Contact forces on a line: energy bounds for AAAABC with masses 6 : 3 : 1

Particles on a continuous line, at zero total momentum, have H = Σpᵢ²/2mᵢ − Σgᵢⱼ δ(xᵢ − xⱼ), with ħ = 1, masses m_A = 6, m_B = 3 and m_C = 1, and couplings g_AA = 0, g_AB = 2, g_AC = 3 and g_BC = 1. Like particles are bosons. Bound the bottom E of the spectrum of AAAABC, and test its stability.

Bounds given as decimals are rounded outwards (lower ones down, upper ones up), and decimal values of ε down. Percentages come from the printed numbers.

Pairs. If the kinetic energy is shared out as Σaᵢⱼpᵢⱼ², with pᵢⱼ conjugate to xᵢ − xⱼ, each attractive pair contributes at least −g²/4a. With μ the reduced mass, the naive a = 1/(10μ) drops the pairs' overall motion, and Hall and Post's a = (mᵢ + mⱼ)/(2μΣm) does not. Their optimized version also mixes spectators' momenta into each pᵢⱼ (particles are numbered alphabetically). Percentages are gaps to the best upper bound, relative to its size.
The attractive pairs AB, AC and BC get a = (1/20, 7/60, 2/15) and E ≥ 4 × (−20) + 4 × (−135/7) − 15/8 = −8905/56 (186%), or a = (9/112, 7/48, 2/21) and E ≥ 4 × (−112/9) + 4 × (−108/7) − 21/8 ≥ −114.12 (105%). With p₁₅ = (p₁ − p₅)/2 − (13/174)(p₂ + p₃ + p₄) + (1/58)p₆, p₁₆ = (p₁ − p₆)/2 + (13/126)(p₂ + p₃ + p₄) + (1/6)p₅ and p₅₆ = (p₅ − p₆)/2 + (13/86)(p₁ + p₂ + p₃ + p₄), the shares can be a = (0.13569, 0.24457, 0.086644), rounded down, and E ≥ −69.17 (24%).

Orderings. Cut space into the orderings of the particles, and split each contact's g into shares y and y′ for the two orderings that meet there. In one ordering, give the particles numbers u that step up by y from left to right. Completing the squares |∂ᵢΨ + 2mᵢuᵢΨ|², with Σmu shifted to 0, absorbs those shares and leaves the energy ε = −2[Σmu² − (Σmu)²/Σm], so E ≥ min ε. One choice is y = g/2. Another is Barta's, 2mᵢuᵢ = −∂ᵢ ln ψ for ψ = exp(−Σκᵢⱼ|xᵢ − xⱼ|) with κ = μg, and then ε is ψ's local energy. Mirror images are counted together.
Here κ = 0 (AA), 4 (AB), 18/7 (AC) and 3/4 (BC).
ordering | ε for y = g/2 | 2mu from ψ | its ε
AAAABC | −507/56 | −46/7, −46/7, −46/7, −46/7, 61/4, 309/28 | −114.05
AAAACB | −1371/56 | −46/7, −46/7, −46/7, −46/7, 267/28, 67/4 | −106.62
AAABAC | −3027/56 | −46/7, −46/7, −46/7, 29/4, 10/7, 309/28 | −80.62
AAABCA | −4611/56 | −46/7, −46/7, −46/7, 29/4, 165/28, 46/7 | −2269/56
AAACAB | −1101/8 | −46/7, −46/7, −46/7, 123/28, −10/7, 67/4 | −539/8
AAACBA | −5043/56 | −46/7, −46/7, −46/7, 123/28, 35/4, 46/7 | −2061/56
AABAAC | −3363/56 | −46/7, −46/7, −3/4, 10/7, 10/7, 309/28 | −68.53
AABACA | −11787/56 | −46/7, −46/7, −3/4, 10/7, 165/28, 46/7 | −28.43
AABCAA | −6123/56 | −46/7, −46/7, −3/4, 3/4, 46/7, 46/7 | −14.77
AACAAB | −7923/56 | −46/7, −46/7, −3/4, −10/7, −10/7, 67/4 | −54.58
AACABA | −13347/56 | −46/7, −46/7, −3/4, −10/7, 35/4, 46/7 | −24.01
ABAAAC | −2547/56 | −46/7, −35/4, 10/7, 10/7, 10/7, 309/28 | −77.77
ABAACA | −9243/56 | −46/7, −35/4, 10/7, 10/7, 165/28, 46/7 | −2109/56
ACAAAB | −5547/56 | −46/7, −165/28, −10/7, −10/7, −10/7, 67/4 | −3821/56
BAAAAC | −579/56 | −67/4, 10/7, 10/7, 10/7, 10/7, 309/28 | −108.34
Halving is limited by AACABA, where u = (0, 0, 3/2, 3, 4, 5) and E ≥ −2[1017/4 − (123/2)²/28] = −13347/56 (328%). Barta's choice is limited by AAAABC, and gives E ≥ −114.05 (105%).

Best shares. Maximizing min ε, with y + y′ ≥ g at each contact, is a convex problem, whose solution is rounded here. The last column compares its multipliers with the orderings' probabilities in the best one-term trial state, each rounded so that they add up to 1.
ordering | y | ε | probability
AAAABC | 0, 0, 0, 2.14, 2.36 | −59.46 | 0.085 / 0.058
AAAACB | 0, 0, 0, 3.89, −1.36 | −59.26 | 0.055 / 0.037
AAABAC | 0, 0, 1.37, −0.14, 3.74 | −59.47 | 0.097 / 0.080
AAABCA | 0, 0, 1.54, 1.41, −0.74 | −59.26 | 0.048 / 0.065
AAACAB | 0, 0, 2.13, −0.89, 1.84 | −59.18 | 0.051 / 0.046
AAACBA | 0, 0, 2.42, −0.41, 0.16 | −59.54 | 0.044 / 0.058
AABAAC | 0, 0.64, 0.63, 0, 3.93 | −59.54 | 0.102 / 0.093
AABACA | 0, 0.74, 0.46, 2.14, −0.93 | −59.66 | 0.052 / 0.076
AABCAA | 0, 0.85, 0.5, 0.86, 0 | −59.11 | 0.042 / 0.067
AACAAB | 0, 0.47, 0.87, 0, 1.98 | −59.48 | 0.052 / 0.053
AACABA | 0, 0.65, 0.58, 1.15, 0.02 | −59.66 | 0.046 / 0.067
ABAAAC | −0.07, 1.36, 0, 0, 4.03 | −59.22 | 0.104 / 0.092
ABAACA | −0.03, 1.26, 0, 2.35, −1.03 | −59.58 | 0.056 / 0.076
ACAAAB | −1.13, 2.53, 0, 0, 2.03 | −59.38 | 0.060 / 0.059
BAAAAC | 2.07, 0, 0, 0, 4.13 | −59.52 | 0.106 / 0.073
So E ≥ −59.66, and with six decimals in y, E ≥ −59.43 (6.8%, 0.1 s).

Upper bounds. The state exp(−Σ c × gap between neighbours) is continuous if each rate c depends only on the two groups that the gap separates, and an ordering then has weight Π1/c, as does its mirror image.
Barta's ψ has c = 46/7 (A|AAABC), 67/4 (B|AAAAC), 309/28 (C|AAAAB), 92/7 (AA|AABC), 429/28 (AB|AAAC), 349/28 (AC|AAAB), 184/7 (BC|AAAA), 138/7 (AAA|ABC) and 389/28 (AAB|AAC), and the weighted mean of its unrounded ε gives E ≤ −47.50. Rates (11, 14, 9, 18, 18, 16, 22, 22, 19) give −54.81, and a sum of six such terms gives −55.65 (13 s).

Result. The same method bounds the fragments, whose energies are the break-up thresholds. For the whole cluster, −59.43 ≤ E ≤ −55.65. The thresholds obey E(AAABC) ≥ −40.41, E(AAAAC) ≥ −27.00, E(AABC) + E(AA) ≥ −23.66 and E(AAAC) + E(AB) ≥ −22.03, and the rest are no lower than the last, so AAAABC is stable by at least 15.